Stark shift of 2,2,2-trifluoroethanol at 3 kV/cm

Treat 2,2,2-trifluoroethanol (SMILES OCC(F)(F)F), with the dihedral C–C–O–H near 60°, as a rigid rotor with principal axes a, b and c, ignoring nuclear spin and any torsion or inversion (whose tunnelling can average away a component of a real dipole). Its calculated dipole (B3LYP/def2-SVPD) is 0.79 D along the a axis, 0.87 D along the b axis and 1.24 D along the c axis. With no angular momentum about the field, a state is a function of the field's direction n = (x, y, z) in the frame (a, b, c). In GHz, with its rounded rotational constants, a coupling of 0.5034 per D·kV/cm and L = −i n×∇ on the unit sphere,

H = 5.298 L_x² + 2.826 L_y² + 2.795 L_z² − 1.19x − 1.31y − 1.87z.

Bound its lowest eigenvalue E, and how well 3 kV/cm orients the dipole. All claims are about this model, not about experiment.

Bounds, including derived ones and any figure marked "at least", are rounded outwards (lower ones down, upper ones up), and the field term's minimum is rounded down. Gaps and percentages come from the printed bounds.

The field term alone gives E ≥ −2.57471. To use the kinetic energy, take Barta's bound E ≥ min Hψ/ψ with ψ = exp(k·n). The linear part of this local energy is (5.621k_x − 1.19)x + (8.093k_y − 1.31)y + (8.124k_z − 1.87)z, and the rest is −5.298(n×k)_x² − 2.826(n×k)_y² − 2.795(n×k)_z². Cancelling the linear part, with k ≈ (0.212, 0.162, 0.23), proves E ≥ −0.546. The better choice k = (0.18, 0.145, 0.206) has

Hψ/ψ ≈ −0.1782x − 0.1365y − 0.1965z − 0.1787x² + 0.1459xy + 0.2096xz − 0.3154y² + 0.3165yz − 0.203z².

Add 0.428(x² + y² + z² − 1), which is zero, and complete the squares:

0.2493(x + 0.2926y + 0.4203z − 0.3574)² + 0.09127(y + 1.398z − 0.4622)² + 0.002642(z − 0.683)² − 0.4806.

Done in exact fractions, this gives E ≥ −0.481.

From above, k = (0.204, 0.157, 0.224) has |⟨n⟩| = coth 2|k| − 1/(2|k|) = 0.2207253, with |k| = 0.3412345, and energy (0.2207253/0.3412345)(2.8105·0.204² + 4.0465·0.157² + 4.062·0.224² − 1.19·0.204 − 1.31·0.157 − 1.87·0.224). Hence E ≤ −0.28900.

For a convergent ladder, keep the spherical harmonics up to J, and within the rest replace the field term by its minimum, about −2.57471. That lowers H and leaves only shell J + 1 coupled; higher shells lie above 2.795(J + 2)(J + 3) − 2.57471. At J = 0 the coupled levels solve E = −1.19²/[3(3.046 − E)] − 1.31²/[3(5.518 − E)] − 1.87²/[3(5.549 − E)], and the bound is the least of all these.

J | lower | Ritz (upper) | gap/|E| | time
0 | −0.43 | 0 | 148% | 5 ms
1 | −0.2902 | −0.2867 | 1.2% | 5 ms
2 | −0.2897313 | −0.2897252 | 0.0021% | 5 ms
3 | −0.28973090 | −0.28973088 | 6.9×10⁻⁶% | 5 ms

So the exponentials miss E by 66% from below and 0.25% from above, and the ladder passes them at J = 0 and J = 2. Second-order perturbation theory, −(1.19²/5.621 + 1.31²/8.093 + 1.87²/8.124)/3 = −0.29814, is too low by at least 0.0084. Harmonic libration about the field, with quanta 3.808 and 4.954, gives half their sum less 2.57471, or 1.8063, too high by at least 2.0. Taken alone, the dipole along a gives [−0.083079, −0.083078], the dipole along b gives [−0.070243, −0.070242] and the dipole along c gives [−0.14170, −0.14169]; their sum is too low by at least 0.0052.

E is concave in the field, and its slope against the relative field is −√(1.19² + 1.31² + 1.87²)⟨cos⟩, for the angle between dipole and field. At 2.97 and 3.03 kV/cm it is at least −0.28412 and −0.295393, against at most −0.28973 midway. So (−0.28412 + 0.28973)/0.01 ≤ √(1.19² + 1.31² + 1.87²)⟨cos⟩ ≤ (−0.28973 + 0.295393)/0.01, and for 2,2,2-trifluoroethanol ⟨cos⟩ lies in [0.2178, 0.2200]. The last Ritz state has ⟨n⟩ = (0.132, 0.102, 0.146), uncertified, for a dipole along (0.462, 0.509, 0.726). The next eigenvalue of this H, 5.621 above E without a field, lies in [5.587175, 5.587176] by the last row's matrices, which is 5.87690 to 5.87691 above it.

Gaps and ratios use the printed bounds unless stated. Intermediate decimals and uncertified values are each rounded from full precision, but the libration estimate uses the printed ones. The comparisons with E use the table's best bounds, which are tighter than the worked exponentials'.